The Hartree–Fock weight in quartet VS, from energy moments

VS has a bond of 2.05 Å, with z pointing from V to S. Ĥ is the Coulomb Hamiltonian of 9 electrons (30 more are frozen) in 9 orbitals: 10σ² 4π⁴ 11σ¹ 1δ² of Hartree–Fock (ROHF) in def2-TZVP, and the 3 virtual combinations closest to the MINAO space. Its rounded integrals define a finite-basis problem, not the continuum one. Energies are in mEh, with totals counted from E(ROHF) = −1340.405 Eh. The spin-averaged Fock levels are 10σ −336 (81% on S), 4π −301 (89% on S), 11σ −112 (98% on V), 1δ −81 (100% on V), 12σ 79 (75% on V) and 5π 207 (89% on V). Percentages are uncertified weights of orbitals on atoms and, below, of vectors in excitations i → a of the ROHF determinant (only the largest are listed).

ψ is the lowest of 1472 ⁴A₂ states (in C₂v), with energy E₀. Bound w = |⟨Φ|ψ⟩|², for the ROHF determinant Φ, from its Lanczos coefficients a_k (diagonal) and b_k, which encode its energy moments, and a sharp floor under the second level. Bounds are rounded outwards. Widths are taken from the printed bounds; other table entries, intermediate steps and diagnostics use unrounded values.

As exceptions, (V/D)², the share of the variance and the share of the slack come from the printed numbers.

The second ⁴A₂ level (48% 1δ → 12σ), rounded down, is β = 35. A verified Cholesky factorization of Ĥ − β plus a rank-one term proves that only ψ lies below it (this step needs the whole matrix, and is not timed below). So w is Φ's whole weight below 35. These are the heaviest excitations in ψ, each with the norm V and mean energy D of its part of ĤΦ, and the first-order weight (V/D)² (all uncertified):
excitation | coupling V | energy D | (V/D)² | weight in ψ
11σ → 12σ | 0 | – | 0 | 0.045
4π → 5π | 22 | 247 | 0.0079 | 0.042
4π 11σ → 12σ 5π | 33 | 350 | 0.0089 | 0.034
10σ → 12σ | 30 | 218 | 0.019 | 0.031
10σ 4π → 12σ 5π | 92 | 740 | 0.015 | 0.020

Their V² make up 43% of the variance, b₁² = 159.46². With a₁ = 0, Cantelli's inequality gives w ≥ 35²/(35² + 159.46²) ≈ 0.045. Next, a₂ = 979.82, so the Ritz values are 489.91 ∓ √(489.91² + 159.46²) = −25.30 and 1005.12. As E₀ is below the first, averaging (Ĥ − 1005.12)² in Φ gives w ≤ (159.46² + 1005.12²)/1030.42² ≈ 0.976 (Gauss). For the other side, the pivots of the Lanczos matrix minus β start from d₁ = −35, with d₂ = 979.82 − 35 + 159.46²/35 = 1671.3. Closing the chain with a* = β + b₂²/d₂ = 35 + 797.41²/1671.3 = 415.5 makes β an eigenvalue, with the levels −194.2, 35 and 1554.4 (Gauss–Radau) and the lowest eigenvector (1, −1.2177, 1.5928). No spectrum with these moments has less weight below β (Chebyshev–Markov–Stieltjes), so w ≥ 1/(1 + 1.2177² + 1.5928²) ≈ 0.199.

Repeating this for 10 steps (34 ms to find a_k and b_k), the lowest levels also enclose E₀ (Lehmann, Ritz). The last column uses the uncertified w = 0.7687:
k | a_k | b_k | d_k | a* | E₀ ≥ | E₀ ≤ | w ≥ | w ≤ | width/(1 − w)
1 | 0 | 159 | −35 | −692 | −726.6 | 0 | 0.045 | 1 | 4.1
2 | 980 | 797 | 1671 | 415 | −194.2 | −25.2 | 0.199 | 0.976 | 3.4
3 | 2319 | 1407 | 1904 | 1075 | −106.6 | −34.1 | 0.374 | 0.952 | 2.5
4 | 3202 | 1878 | 2127 | 1694 | −78.9 | −38.8 | 0.505 | 0.932 | 1.8
5 | 3707 | 2004 | 2013 | 2030 | −67.9 | −42.4 | 0.585 | 0.909 | 1.4
6 | 3718 | 1663 | 1687 | 1673 | −62.2 | −46.0 | 0.638 | 0.879 | 1.0
7 | 3511 | 1701 | 1838 | 1609 | −58.7 | −48.5 | 0.679 | 0.852 | 0.75
8 | 3212 | 1550 | 1603 | 1534 | −56.6 | −50.3 | 0.708 | 0.829 | 0.52
9 | 2902 | 1325 | 1368 | 1319 | −55.4 | −51.6 | 0.728 | 0.809 | 0.35
10 | 2629 | 1597 | 1310 | 1982 | −54.9 | −52.4 | 0.737 | 0.795 | 0.25

At k = 3, 68% of the slack is in the lower bound, whose spectrum puts 0.61 at 35. The true second level has no weight, and the heaviest excited levels have 0.13 at 51 (40% 11σ → 12σ), 0.020 at 69 (48% 1δ² → 5π²) and 0.0080 at 223 (30% 4π 11σ → 12σ 5π), uncertified. Lowering β to −9 or −36 would leave w ≥ 0.052 or 0. Knowing E₀ = −53.55 would give Eckart's w ≥ 35/88.55 ≈ 0.395, and Gordon's w ≤ 1/(1 + (53.55/159.46)²) ≈ 0.899, and then [0.630, 0.857] at k = 2, [0.694, 0.827] at k = 3 and [0.720, 0.805] at k = 4.

Varying V–S, with new orbitals each time:
V–S | b₁ | a₂ | b₂ | β | w ≥ (Cantelli) | w at k = 2 | w later | heaviest excitation
1.80 Å | 213 | 1138 | 851 | 48 | 0.048 | [0.243, 0.969] | [0.8230, 0.8271] at k = 13 | 3.4% 11σ → 12σ
2.05 Å | 159 | 980 | 797 | 35 | 0.045 | [0.199, 0.976] | [0.761, 0.772] at k = 14 | 4.5% 11σ → 12σ
2.30 Å | 134 | 811 | 713 | 14 | 0.010 | [0.086, 0.975] | [0.7395, 0.7432] at k = 20 | 5.2% 4π → 5π
2.50 Å | 125 | 629 | 597 | −4 | none | [0.018, 0.965] | [0.695, 0.707] at k = 20 | 6.1% 4π → 5π

So w falls at each step from 1.80 Å to 2.50 Å.